Raising a lower bound with batches of operators: 6 electrons in 6 orbitals of Co(CH₃)H₃⁻ with its Co–H8 bond stretched to 2.20 Å

Co(CH₃)H₃⁻, tetrahedral at the metal, with its Co–H8 bond stretched from 1.55 to 2.20 Å. Bond lengths in Å: Co–H6, Co–H7 1.55. We keep 6 electrons in 6 delocalized RHF/def2-SVP orbitals, named by their main parts, and freeze the other 34. Filled in the mean field: 1 = σ(Co–H6) + σ(Co–H7), 2 = σ(Co–H6) − σ(Co–H7), 3 = σ(Co–H8). Empty: 4 = σ*(Co–H6) − σ*(Co–H7), 5 = d(Co), 6 = σ*(Co–H6) + σ*(Co–H7).

Let a_p and b_p remove an up and a down electron from orbital p, and E_pq = a_p†a_q + b_p†b_q. Then H = Σ h_pq E_pq + ½ Σ (pq|rs) (E_pq E_rs − δ_qr E_ps) is defined by these rounded integrals, with h_pq = h_qp and (pq|rs) = (qp|rs) = (rs|pq). Any others are set to zero. That can drop small repulsion integrals, apart from their mean field, which we add to h. With that and the rounding, this H is only a model of the active space. Energies are in millihartree.
h11 = −1704, h22 = −1768, h33 = −1420, h44 = −1683, h55 = −1757, h66 = −1022, h13 = 28, h15 = −9, h16 = 33, h24 = −161, h35 = −121, h36 = −9, h56 = 26
(11|11) = 372, (11|22) = 385, (11|33) = 214, (11|44) = 358, (11|55) = 331, (11|66) = 289, (22|22) = 432, (22|33) = 220, (22|44) = 466, (22|55) = 436, (22|66) = 308, (33|33) = 451, (33|44) = 257, (33|55) = 299, (33|66) = 274, (44|44) = 680, (44|55) = 672, (44|66) = 331, (55|55) = 800, (55|66) = 335, (66|66) = 289
(12|12) = 131, (13|13) = 23, (14|14) = 42, (15|15) = 6, (16|16) = 34, (23|23) = 9, (24|24) = 132, (25|25) = 10, (26|26) = 34, (34|34) = 4, (35|35) = 41, (36|36) = 39, (45|45) = 25, (46|46) = 23, (56|56) = 19
(11|13) = −38, (11|16) = −36, (11|24) = −11, (11|35) = 30, (11|36) = 23, (11|56) = −9, (22|13) = −38, (22|15) = 4, (22|16) = −34, (22|24) = 42, (22|35) = 52, (22|36) = 28, (22|56) = −21, (33|13) = 55, (33|15) = −9, (33|24) = 35, (33|35) = −42, (33|36) = −66, (33|56) = 31, (44|13) = −19, (44|15) = 13, (44|24) = 187, (44|35) = 95, (44|36) = 23, (44|56) = −48, (55|15) = 21, (55|16) = 24, (55|24) = 213, (55|35) = 109, (55|36) = 6, (55|56) = −58, (66|16) = −16, (66|24) = 20, (66|35) = 13, (66|56) = −5
(12|14) = −68, (12|23) = −32, (12|25) = −7, (12|26) = −54, (12|34) = 16, (12|46) = 42, (13|16) = 13, (13|24) = 16, (13|35) = −13, (13|36) = −17, (13|56) = 8, (14|23) = 17, (14|26) = 34, (14|34) = −10, (14|46) = −23, (15|24) = 7, (15|35) = 7, (15|36) = 4, (16|24) = 37, (16|35) = 7, (16|56) = −6, (23|26) = 15, (23|34) = −4, (23|46) = −11, (24|35) = 38, (24|36) = −6, (24|56) = −24, (25|45) = 14, (25|46) = −4, (26|34) = −9, (26|46) = −23, (34|45) = 6, (34|46) = 7, (35|36) = 27, (35|56) = −21, (36|56) = −13

E₀ is the lowest energy of this finite-basis H for 6 electrons with total spin 0. ⟨H⟩ is linear in the moments γ_pq = ⟨E_pq⟩ and Γ(pq|rs) = ⟨E_pq E_rs⟩ − δ_qr γ_ps, the spin-free one- and two-electron reduced density matrices (RDMs). As H is real, we can take the state to be real, with γ_pq = γ_qp and Γ(pq|rs) = Γ(rs|pq) = Γ(qp|sr). Minimizing ⟨H⟩ over all values of the moments that meet a chosen set of necessary conditions is a semidefinite program, and gives a lower bound (the variational 2-RDM method, or bootstrap).

Our operators are the excitations E_pq, the triplet excitations M_pq = √6 b_p†a_q, the singlet pairs S_pq = b_q a_p + b_p a_q, the triplet pairs T_pq = √6 a_q a_p, the hole pairs S† and T†, and c_p = √2 a_p and c†. The square roots only clear fractions. Averaging a state over all directions of its spin leaves γ and Γ unchanged, so we always do so, for trial states too. Then γ and Γ determine the averages of our operators' products.

The N-representability conditions that we impose are:
- Sum rules, two for the number of electrons and one for the total spin: Σ γ_pp = 6, Σ_r Γ(pq|rr) = 5γ_pq and Σ_r Γ(pr|rq) = −γ_pq.
- Box bounds: 0 ≤ γ_pp ≤ 2, 0 ≤ Γ(pp|qq) ≤ 4, and any other γ is within ±1 and Γ within ±2.
- ⟨A†A⟩ ≥ 0 for each single operator A above.
- The square O†O has ⟨O†O⟩ ≥ 0 for every real combination O of the operators in a chosen basis, so that their moment matrix ⟨A†B⟩ is positive semidefinite. It has a block for each type of operator, and the constant 1 counts as type E. Complete blocks give the P (S, T), Q (S†, T†) and G (E, M) conditions.

This H is small enough to diagonalize, so we do that first. To make a trial state, we take the main kets of the exact lowest state, and optimize and round their amplitudes. This trial state, which we don't normalize, gives an upper bound. In its kets, pq creates the singlet pair a_p†b_q† + a_q†b_p†, and pp creates a_p†b_p†.
ψ = 200|11 22 33⟩ − 42|11 33 44⟩ + 17|11 22 35⟩ + 15|11 24 33⟩ − 14|11 22 55⟩ − 14|11 24 35⟩ + 9|12 33 46⟩ − 8|11 22 56⟩ + 7|11 35 44⟩ − 6|11 22 66⟩ − 6|22 33 44⟩ − 5|22 33 66⟩ + 4|11 24 55⟩ − 4|11 33 66⟩ − 3|11 23 46⟩ + 2|11 44 66⟩ − 2|13 22 44⟩ + 2|16 24 33⟩ + 2|33 44 66⟩ + |11 24 56⟩ − |11 24 66⟩ − |11 35 66⟩ + |13 22 55⟩ − |15 24 33⟩
Its energy is U ≈ −5632.973, and its correlation energy, counted from its first ket, is 54. The orbitals hold 1.99, 1.88, 1.95, 0.12, 0.05 and 0.01 electrons. By the gap we mean U minus the lower bound, and by a gain or loss a rise or fall of the lower bound. We also solve with complete blocks beforehand, and use that bound and E₀ to judge our progress and decide when to stop.

We start from the 100 operators that come nearest to annihilating ψ, and add 9 by a quick search that, after each solve, takes the candidate with the highest estimated gain per operator. That gives this basis:
Block E: all but E11, E22, E33, E42, E43, E51, E52, E61, E62 and E63
Block M: all but M21, M23, M42, M43, M51, M52, M53, M54, M62 and M64
Block S: all but S11, S12, S13, S14, S23 and S33
Block S†: all but S26†, S44†, S45†, S46†, S56† and S66†
Block T: all but T12, T13, T14, T23 and T34
Block T†: all but T25†, T26†, T45†, T46† and T56†
Block c: c4, c5, c6
Block c†: c1†, c2†, c3†
The bound is then −5766.2.

For a large molecule, one solve for each operator is too slow, so here we add batches of up to 7. A candidate is an operator or small group that would give its block a negative eigenvalue at the minimizer, and its square is that of the lowest eigenvector. In each round we shortlist up to 80 candidates, by cheap estimates that use ψ. Choices are made before rounding, and ties or very near ties are broken arbitrarily. Gains, losses and computed bounds follow from the rounded gaps, so a very small gain or loss shows as zero. Moments, matrix entries, weights and other diagnostics are each rounded from unrounded values, so they can disagree in the last digits, or show as zero when small. Numbers are computed in floating point unless they are called proved. Proved bounds are rounded outwards, and the windows between them come from the printed numbers, as do percentages. By the minimizer we mean the optimal moments, taken near their analytic centre if they aren't unique.

If a square averages to −v at the minimizer, forcing it up to zero should raise the bound by about kv²/2, where k is its stiffness. A new operator often gains more than that, since it allows other squares too. One extra solve gives the stiffness of every square: 1/k = gᵀ(∇²Φ)⁻¹g, where g is the gradient of that average with respect to the independent moments, and Φ = −μ Σ log det is the interior-point solver's barrier, summed over the blocks and scalar inequalities, at the central path's point with μ = gap/200.

Candidates can overlap, if they push the minimizer the same way. With C_ij = g_iᵀ(∇²Φ)⁻¹g_j, the overlap of two is C_ij/√(C_ii C_jj), and a batch's joint estimate is the maximum of w·v − wᵀCw/2 over weights w ≥ 0. We fill batches in several ways: by violation per operator, by estimate per operator, by whatever adds most to the joint estimate per operator, and by estimate within each of the two most promising blocks, if that gives a full batch that is new. To offset the factors √6, we divide the violations in blocks M, T and T† by 3 before comparing them. We then solve again for each batch and keep the best. The gains of single candidates and pairs are shown only for comparison, and the pairs are mostly those with the lowest and highest overlaps.

The dual solution is a certificate: it writes ⟨H⟩ as the bound plus nonnegative terms, such as weighted squares. A term's slack is its value in ψ, so the slacks add up to the gap and show where the bound, or ψ, falls short. In a tight certificate, an operator's square can therefore have a large weight only if the operator nearly annihilates ψ. A certificate's split into squares isn't unique, so squares that we quote in different places can come from different splits.

Round 1. The gap is 133.2.
The candidates in any of the batches:
add | lowest eigenvector of the enlarged matrix | eigenvalue −v | eigenvector's square in ψ | k | kv²/2 | gain
E22 | 0.5 E16 − 0.4 E22 − 0.3 E36 + 0.6 + … | −0.10 | 0.044 | 600 | 3.0 | 9.0
E33 | 0.4 E16 + 0.3 E33 − 0.3 E36 − 0.6 + … | −0.083 | 0.031 | 1200 | 4.1 | 13.5
E42 | 0.7 E36 − 0.6 E42 − 0.2 E24 − 0.2 E35 + … | −1.5 | 0.46 | 20 | 23 | 58.0
E43 | 0.8 E34 + 0.6 E43 + 0.1 E26 − 0.07 E45 + … | −1.4 | 0.62 | 26 | 25 | 7.3
E61 | 0.6 E16 + 0.6 E24 + 0.3 E44 + 0.3 E61 + … | −0.11 | 0.16 | 440 | 2.7 | 10.2
E62 | 0.6 E14 + 0.6 E26 + 0.4 E34 + 0.3 E62 + … | −0.13 | 0.11 | 200 | 1.7 | 5.5
E63 | 0.8 E24 − 0.6 E63 − 0.2 E15 − 0.1 E35 + … | −1.3 | 0.63 | 18 | 15 | 8.3
M43 | 0.7 M34 − 0.6 M43 − 0.4 M26 + 0.1 M25 + … | −5.2 | 1.9 | 2.8 | 38 | 15.2
M62 | 0.8 M34 + 0.5 M62 − 0.3 M14 − 0.2 M26 + … | −2.1 | 1.3 | 8.6 | 19 | 18.2
S23 | 0.8 S46 − 0.5 S23 − 0.3 S45 − 0.04 S26 + … | −1.1 | 0.47 | 2.9 | 1.8 | 7.9
S33 | 0.8 S44 + 0.6 S33 + 0.2 S22 + 0.2 S56 + … | −2.7 | 1.2 | 7.7 | 28 | 13.6
S26† | 0.7 S12† − 0.6 S26† − 0.3 S14† + 0.2 S34† + … | −0.23 | 0.028 | 300 | 7.9 | 15.1
S44† | 0.8 S33† + 0.6 S44† + 0.2 S22† + 0.06 S11† + … | −2.8 | 1.0 | 7.9 | 31 | 20.8
S46† | 0.7 S23† − 0.6 S46† − 0.4 S12† − 0.08 S34† + … | −1.1 | 0.50 | 44 | 27 | 20.8
S56† | 0.8 S33† + 0.4 S13† + 0.4 S56† − 0.1 S16† + … | −0.31 | 0.20 | 200 | 10 | 11.4
S66† | 0.6 S11† + 0.5 S22† + 0.5 S33† + 0.3 S66† + … | −0.26 | 0.23 | 190 | 6.4 | 12.4
Some pairs of them:
one | other | overlap | gain from both
E22 | E61 | −0.16 | 17.3
E42 | E63 | 0.96 | 63.3
E43 | S44† | 0.90 | 21.7
S33 | S44† | 0.95 | 26.0
The batches:
filled by | candidates | sum of estimates | joint estimate | gain
most violated | S44†; S33; M43; E42; E43; E63; S23 | 161.8 | 53 | 90.4
highest estimates | M43; S44†; S33; S46†; E43; E42; M62 | 191 | 58 | 103.5
best joint estimate | M43; S46†; S56†; S44†; S26†; S66†; E42 | 143.3 | 81 | 118.6
block E only | E43; E42; E63; E33; E22; E61; E62 | 74.5 | 52 | 106.3
We keep E42, M43, S26†, S44†, S46†, S56† and S66†. To see why E24 and E42 go together, note that E24|11 33 44⟩ = E42|11 22 33⟩. These kets have amplitudes −42 and 200 in ψ, so they cancel in E24 + 0.21 E42. Its square averages to 0.072 in ψ, against 0.14 for E24 alone. The new certificate has E42 in the square of E24 + 0.8 E55 + 0.5 E35 + 0.31 E42 + …, with weight 115, and its cross terms with E42 supply 71 of the coefficient 132 of Γ(24|24) in ⟨H⟩.

Round 2. The gap is 14.56.
Slack in each block or other part of the certificate, leaving out any that rounds to zero: E 4.8, M 1.3, S 1.8, S† 5.3, T 0.9, T† 0.5.
Terms with most slack, taking at most one from each block: the square of S33† + 0.97 S11† + 0.71 S22† − 0.47 S24† + … with weight 47 has 2.8; the square of E24 + 0.86 E55 + 0.64 E35 − 0.55 E66 + … with weight 95 has 2.0; the square of S36 − 0.19 S66 + 0.16 S35 − 0.08 S56 + … with weight 85 has 0.8.
The off-diagonal moments that lower the minimizer's energy most, relative to ψ, are Γ(16|22) = 0.08 (0.00 in ψ; coefficient −68 in ⟨H⟩, counting every term with this moment), Γ(16|24) = −0.12 (−0.05 in ψ; coefficient 74 in ⟨H⟩) and Γ(24|35) = −0.30 (−0.24 in ψ; coefficient 76 in ⟨H⟩).
The candidates in any of the batches:
add | eigenvector | −v | in ψ | k | kv²/2 | gain
E11 | 0.5 E66 − 0.4 E35 + 0.3 E11 − 0.5 + … | −0.0050 | 0.0073 | 6400 | 0.08 | 0.22
E22 | 0.4 E44 + 0.3 E22 − 0.3 E56 − 0.6 + … | −0.012 | 0.0052 | 8400 | 0.60 | 1.85
E33 | 0.3 E35 − 0.3 E33 + 0.3 E24 + 0.5 + … | −0.010 | 0.0065 | 5500 | 0.28 | 0.65
E43 | 0.9 E25 + 0.3 E26 − 0.3 E43 − 0.07 E46 + … | −0.14 | 0.079 | 6.2 | 0.06 | 0.51
E51 | 0.8 E24 + 0.4 E55 + 0.3 E36 + 0.09 E51 + … | −0.013 | 0.018 | 2600 | 0.22 | 0.80
E52 | 0.9 E34 − 0.3 E52 + 0.2 E14 + 0.08 E64 + … | −0.13 | 0.074 | 6.2 | 0.05 | 0.21
E61 | 0.7 E16 + 0.6 E24 − 0.3 E35 + 0.09 E61 + … | −0.016 | 0.012 | 1600 | 0.20 | 0.89
E62 | 0.7 E34 − 0.5 E26 − 0.4 E14 − 0.1 E62 + … | −0.034 | 0.021 | 550 | 0.32 | 1.65
E63 | 0.6 E36 + 0.6 E15 + 0.4 E35 + 0.09 E63 + … | −0.014 | 0.021 | 1400 | 0.14 | 0.54
M42 | 0.7 M35 − 0.5 M24 − 0.3 M16 + 0.2 M42 + … | −0.18 | 0.092 | 3.4 | 0.06 | 0.50
M62 | 0.8 M26 + 0.5 M14 + 0.3 M25 − 0.09 M62 + … | −0.034 | 0.032 | 500 | 0.29 | 0.42
S11 | 0.8 S66 + 0.5 S44 − 0.3 S16 + 0.08 S11 + … | −0.025 | 0.026 | 1300 | 0.41 | 0.51
S11, S33 | 0.8 S66 + 0.3 S55 + 0.3 S44 + 0.1 S56 + … | −0.046 | 0.026 | 810 | 0.86 | 1.22
S14 | 0.8 S26 − 0.3 S45 + 0.2 S46 + 0.2 S14 + … | −0.0049 | 0.0041 | 2700 | 0.03 | 0.09
S33 | 0.8 S66 + 0.5 S55 + 0.2 S56 + 0.1 S33 + … | −0.027 | 0.021 | 820 | 0.30 | 0.57
S45† | 0.9 S23† − 0.4 S34† + 0.2 S14† − 0.1 S45† + … | −0.033 | 0.049 | 28 | 0.02 | 0.12
T23 | T45 + 0.2 T46 + 0.2 T26 + 0.1 T23 + … | −0.10 | 0.052 | 16 | 0.08 | 0.31
Some pairs of them:
one | other | overlap | gain from both
E33 | S14 | −0.28 | 0.79
E43 | E52 | 0.99 | 0.65
E43 | T23 | 0.99 | 0.72
E63 | T23 | 0.07 | 0.80
The batches:
filled by | candidates | sum of estimates | joint estimate | gain
most violated | E43; E52; M42; T23; E62; S45†; S33 | 0.89 | 0.70 | 3.87
highest estimates | E22; S11, S33; E62; M62; E33; E61 | 2.55 | 1.8 | 4.98
best joint estimate | E22; S11; M62; E51; E62; S33; S14 | 2.17 | 1.8 | 4.79
block E only | E22; E62; E33; E61; E51; E63; E11 | 1.84 | 1.2 | 6.20
We keep E11, E22, E33, E51, E61, E62 and E63. The sum E33 + E55 counts the electrons in σ(Co–H8) and d(Co) together, and that number fluctuates much less than its parts: its variance is 0.0078 in ψ, against 0.067 for E33 alone. The new certificate has E33 in the square of E33 + 0.77 E55 − 0.66 E35 − 1.71 + …, with weight 26, and its cross terms with E33 supply −35 of the coefficient −84 of Γ(33|35) in ⟨H⟩.

Round 3. The gap is 8.36.
Terms with most slack: the square of E24 + 0.8 E55 + 0.73 E44 − 0.88 + … with weight 131 has 1.6; the square of S33† + 0.7 S22† + 0.7 S11† − 0.49 S24† + … with weight 57 has 1.0; the square of T45 + 0.26 T25 − 0.21 T46 − 0.06 T26 with weight 38 has 0.5.
Off the diagonal, the energy is lowered most by Γ(24|35) = −0.31 (−0.24 in ψ; coefficient 76 in ⟨H⟩), Γ(22|36) = −0.06 (−0.01 in ψ; coefficient 56 in ⟨H⟩), Γ(24|33) = 0.154 (0.183 in ψ; coefficient 70 in ⟨H⟩) and Γ(12|41) = −0.059 (−0.073 in ψ; coefficient −136 in ⟨H⟩).
The candidates in any of the batches:
add | eigenvector | −v | in ψ | k | kv²/2 | gain
E43 | 0.9 E25 − 0.2 E43 + 0.1 E26 + 0.1 E45 + … | −0.089 | 0.048 | 6.0 | 0.02 | 0.43
E52 | E34 − 0.2 E52 − 0.1 E32 − 0.07 E25 + … | −0.090 | 0.049 | 6.0 | 0.02 | 0.24
M21 | 0.9 M12 − 0.4 M34 − 0.2 M32 + 0.2 M21 + … | −0.0058 | 0.0072 | 1400 | 0.02 | 0.08
M42 | 0.7 M35 − 0.6 M24 − 0.3 M16 + 0.2 M42 + … | −0.11 | 0.056 | 3.2 | 0.02 | 0.38
M52 | 0.6 M34 + 0.4 M14 + 0.4 M46 − 0.023 M52 + … | −0.0018 | 0.0047 | 780 | <0.01 | 0.01
S11, S33 | 0.7 S66 + 0.5 S55 + 0.4 S44 + 0.1 S56 + … | −0.023 | 0.010 | 1100 | 0.29 | 0.32
S14 | 0.9 S26 + 0.3 S46 + 0.2 S14 − 0.06 S25 + … | −0.0057 | 0.0040 | 9600 | 0.16 | 0.24
S23 | 0.8 S45 + 0.5 S25 + 0.2 S46 − 0.1 S23 + … | −0.016 | 0.025 | 38 | <0.01 | 0.01
S45† | 0.9 S23† − 0.4 S34† − 0.3 S12† − 0.09 S45† + … | −0.015 | 0.027 | 41 | <0.01 | 0.03
T23 | T45 + 0.2 T26 + 0.1 T23 − 0.06 T25 + … | −0.087 | 0.040 | 15 | 0.06 | 0.56
T34 | T45 − 0.2 T46 − 0.2 T34 + 0.09 T25 + … | −0.0041 | 0.014 | 2300 | 0.02 | 0.06
T45† | T23† + 0.1 T45† − 0.09 T12† + 0.06 T14† + … | −0.046 | 0.040 | 15 | 0.02 | 0.01
Some pairs of them:
one | other | overlap | gain from both
E43 | E52 | 1.00 | 0.53
E52 | T23 | 0.99 | 0.59
M21 | S23 | −0.04 | 0.08
M52 | S23 | −0.71 | 0.11
The batches:
filled by | candidates | sum of estimates | joint estimate | gain
most violated | E52; E43; M42; T23; S23; T45†; S45† | 0.14 | 0.06 | 2.14
highest estimates | S14; S11, S33; T23; E52; E43; M21 | 0.57 | 0.59 | 1.62
best joint estimate | S14; S11, S33; M21; T23; M52; T34 | 0.55 | 0.67 | 1.87
We keep E43, E52, M42, S23, S45†, T23 and T45†. Note that E34|11 24 35⟩ = −E52|11 22 33⟩. These kets have amplitudes −14 and 200 in ψ, so they cancel in E34 − 0.07 E52. Its square averages to 0.0051 in ψ, against 0.013 for E34 alone.

Round 4. The gap is 6.22.
Off the diagonal, the energy is lowered most by γ35 = 0.117 (0.105 in ψ; coefficient −242 in ⟨H⟩), Γ(16|24) = −0.075 (−0.045 in ψ; coefficient 74 in ⟨H⟩) and Γ(24|35) = −0.265 (−0.236 in ψ; coefficient 76 in ⟨H⟩).
The candidates in any of the batches:
add | eigenvector | −v | in ψ | k | kv²/2 | gain
M21 | 0.9 M12 − 0.2 M34 − 0.2 M32 + 0.2 M21 + … | −0.0048 | 0.0071 | 1900 | 0.02 | 0.04
M23 | 0.7 M25 + 0.4 M34 + 0.3 M32 + 0.2 M23 + … | −0.0070 | 0.0058 | 800 | 0.02 | 0.02
M52 | 0.6 M34 + 0.5 M25 + 0.4 M14 − 0.04 M52 + … | −0.0052 | 0.0035 | 1200 | 0.02 | 0.03
M53 | 0.6 M35 + 0.5 M36 + 0.4 M33 − 0.05 M53 + … | −0.0059 | 0.0055 | 1600 | 0.03 | 0.09
M54 | 0.6 M25 + 0.5 M46 + 0.4 M34 − 0.1 M54 + … | −0.0024 | 0.0071 | 1100 | <0.01 | 0.01
M62 | 0.7 M14 + 0.5 M26 − 0.4 M46 − 0.06 M62 + … | −0.011 | 0.0079 | 1500 | 0.09 | 0.16
M64 | 0.8 M46 − 0.3 M26 + 0.3 M34 + 0.1 M64 + … | −0.0053 | 0.011 | 2000 | 0.03 | 0.06
S11 | 0.7 S44 + 0.6 S66 + 0.3 S24 + 0.05 S11 + … | −0.0061 | 0.0063 | 2600 | 0.05 | 0.07
S11, S33 | 0.7 S66 + 0.5 S55 + 0.4 S44 + 0.2 S24 + … | −0.018 | 0.0079 | 1200 | 0.19 | 0.21
S12 | 0.8 S46 + 0.6 S26 + 0.2 S45 + 0.07 S12 + … | −0.0033 | 0.0050 | 5800 | 0.03 | 0.04
S14 | 0.9 S26 + 0.3 S46 + 0.2 S14 − 0.08 S34 + … | −0.0065 | 0.0040 | 10000 | 0.21 | 0.18
S33 | 0.7 S55 + 0.5 S66 + 0.3 S44 + 0.08 S33 + … | −0.011 | 0.0077 | 1400 | 0.08 | 0.10
T34 | 0.9 T45 + 0.3 T26 − 0.3 T34 − 0.2 T46 + … | −0.011 | 0.0046 | 1500 | 0.09 | 0.15
Some pairs of them:
one | other | overlap | gain from both
M23 | M52 | 0.46 | 0.06
M52 | M54 | 0.72 | 0.07
M64 | S12 | −0.19 | 0.14
S11 | S33 | 0.22 | 0.21
The batches:
filled by | candidates | sum of estimates | joint estimate | gain
most violated | S33; S14; S11; T34; M62; S12; M23 | 0.57 | 0.47 | 0.77
highest estimates | S14; S11, S33; T34; M62; S12; M64 | 0.64 | 0.58 | 0.81
best joint estimate | S14; M62; S11, S33; T34; M21; M64 | 0.63 | 0.62 | 0.82
block M only | M62; M64; M53; M21; M23; M52; M54 | 0.21 | 0.16 | 0.45
We keep M21, M62, M64, S11, S14, S33 and T34.

With 28 operators added, the bound is −5638.37 and the gap is 5.40. We stop here, because little is left to gain in this way.

To judge what completing one block would gain, we can add up kv²/2 over the negative eigenvectors that it would have at the last minimizer:
block | lowest eigenvalue | Σ kv²/2 | gain
M | −0.0060 | 0.05 | 0.12
S | −0.0031 | 0.03 | 0.08
T | −0.0016 | 0.02 | 0.07
T† | −0.00052 | <0.01 | 0.01
Completing every block, which gives all of P, Q and G, would leave a gap of 5.15. Adding the T1 and T2 conditions as well, ⟨O†O + OO†⟩ ≥ 0 for every cubic O, would leave 0.832.

The sum-of-squares certificate for the conditions that we chose, rounded to rational numbers and verified in exact arithmetic, proves E₀ ≥ −5638.38. These are some of its main squares:
weight | operator | slack
142 | E24 + 0.83 E55 + 0.62 E44 − 0.91 + … | 1.0
106 | S33† + 0.32 S13† − 0.3 S35† − 0.21 S36† + … | 0.4
60 | S11† + 0.54 S22† − 0.42 S24† − 0.24 S13† + … | 0.3
40 | E35 − 0.39 E56 + 0.38 E44 + 0.34 E15 + … | 0.2
33 | S22† − 0.67 S24† + 0.19 S16† + 0.16 S44† + … | 0.2
14 | M66 − 0.93 M24 + 0.57 M44 + 0.36 M56 + … | 0.2
Since S33† puts an electron into the nearly full σ(Co–H8), it nearly annihilates ψ, and its square averages to only 0.036 there.

With the trial state, we have proved −5638.38 ≤ E₀ ≤ −5632.97, a window of 5.41, or 10% of ψ's correlation energy. Our earlier diagonalization gave E₀ ≈ −5633.69, so the lower bound is off by 4.69 and the upper by 0.72.